Dicke model of 4 + 10 qubits with a direct dipole coupling

Qubits with Pauli matrices X, Y, Z form groups of N = 4 and 10, and Σₛ sums over group s. They couple to an untruncated mode through q = a + a† and yₛ = ΣₛXᵢ/√Nₛ. In units of a's quantum,
H = a†a + 0.125Σ₁Zᵢ + 0.25Σ₂Zᵢ + 0.4qy₁ + 0.25qy₂ − 0.1y₁y₂.
Enclose the ground energy E over all spin sectors, and ⟨q²⟩.

Bounds are rounded outwards (lower ones down, upper ones up), and product states' energies are rounded up. Gaps come from the printed numbers.

With |A|² = A†A, a†a = |a − a†|²/4 + q²/4 − 1/2, so the commuting coordinates x = (q, y₁, y₂) have the potential xᵀKx/4, with K = [1, 0.8, 0.5; 0.8, 0, −0.2; 0.5, −0.2, 0]. The qubits' splittings are Δ = 0.25, 0.5. If each group were an oscillator (Holstein–Primakoff), the squared frequencies would be the eigenvalues of diag(1, 0.25, 0.5)(K + diag(0, 0.25, 0.5)), so z³ − 1.3125z² + 0.038125z + 0.0571875 = 0 and z ≈ −0.183, 0.251, 1.24. A negative root means that ⟨X⟩ = 0 is unstable at large N, so there is no estimate. A product state with ⟨X⟩ = 0.983, 0.746, and each mode in its best Gaussian state, gives E ≤ −4.1142. Ritz's method on 1705 permutation-symmetric states about ⟨X⟩ = 0 gives E ≤ −4.1347, a gain of C ≈ 0.0205.

From below, subtract |A|²/4 for one operator A on each mode and each qubit, as if the ground state were a Gaussian in x.
For a: A = (a − a†) + 0.985q + 0.902y₁ + 0.395y₂. Its commutator leaves (0.985 − 1)/2 = −0.0075.
For a qubit of group 1: A = −icY + 1.164(X − y₁/√4) + (0.068q + 0.268y₁ − 0.13y₂)/√4. Its own X has the weight 1.164 + (0.268 − 1.164)/4 = 0.94, so c = 0.25/0.94 ≈ 0.26596 makes the commutator supply 0.125Z. In the sum over the group, Σ(X − y/√N)² = N − y² and its cross terms cancel, so the group costs 4(c² + 1.164²)/4 ≤ 1.4257.
For a qubit of group 2: A = −icY + 0.869(X − y₂/√10) + (0.157q − 0.684y₁ + 0.762y₂)/√10. Its own X has the weight 0.869 + (0.762 − 0.869)/10 = 0.8583, so c = 0.5/0.8583 ≈ 0.58255, and the cost is 10(c² + 0.869²)/4 ≤ 2.7364.
Let W's rows be the linear forms in x that end each A. What is left of K is
K + diag(0, 1.164², 0.869²) − WᵀW = [0.000502, 0.000694, 0.000131; 0.000694, 0.001612, −0.000242; 0.000131, −0.000242, 0.001592].
That is positive semidefinite, with the nonzero pivots 5.0e-4, 6.5e-4, 0.0013, so E ≥ −0.0075 − 1.4257 − 2.7364 = −4.1696.

With more digits, and with parts of W left out:
restriction | lower bound | gap/C | time
no x in the mode's A (adiabatic) | −4.615 | 23 | 20 ms
W diagonal | −4.796 | 32 | 10 ms
no q in the qubits' A | −4.177 | 2.1 | 20 ms
no y in the mode's A | −4.583 | 22 | 10 ms
no restriction | −4.1673 | 1.6 | 10 ms

Re-optimized squares give H + 0.05q² ≥ −3.8206 and H − 0.05q² ≥ −4.7083. Subtracting E ≤ −4.1347 and dividing shows 6.282 ≤ ⟨q²⟩ ≤ 11.472 in the ground state, where a's vacuum has 1.

With one thing changed, and C taken afresh in each row:
change | product state's ⟨X⟩ | its energy | oscillator estimate | E | gap/C
mode–qubit couplings × 0.25 | 0, 0 | −3.00000 | −3.03418 | [−3.03188, −3.03147] | 0.013
× 0.5 | 0.711, 0.293 | −3.0338 | unstable | [−3.1162, −3.1077] | 0.12
× 0.75 | 0.943, 0.552 | −3.377 | unstable | [−3.445, −3.409] | 1.1
× 1.5 | 0.997, 0.925 | −6.831 | unstable | [−6.866, −6.841] | 2.5
× 2 | 0.999, 0.973 | −11.0539 | unstable | [−11.0764, −11.0585] | 3.9
each N × 4 | 0.983, 0.746 | −16.457 | unstable | [−16.504, −16.476] | 1.5
each N × 20 | 0.983, 0.746 | −82.285 | unstable | [−82.332, −82.305] | 1.4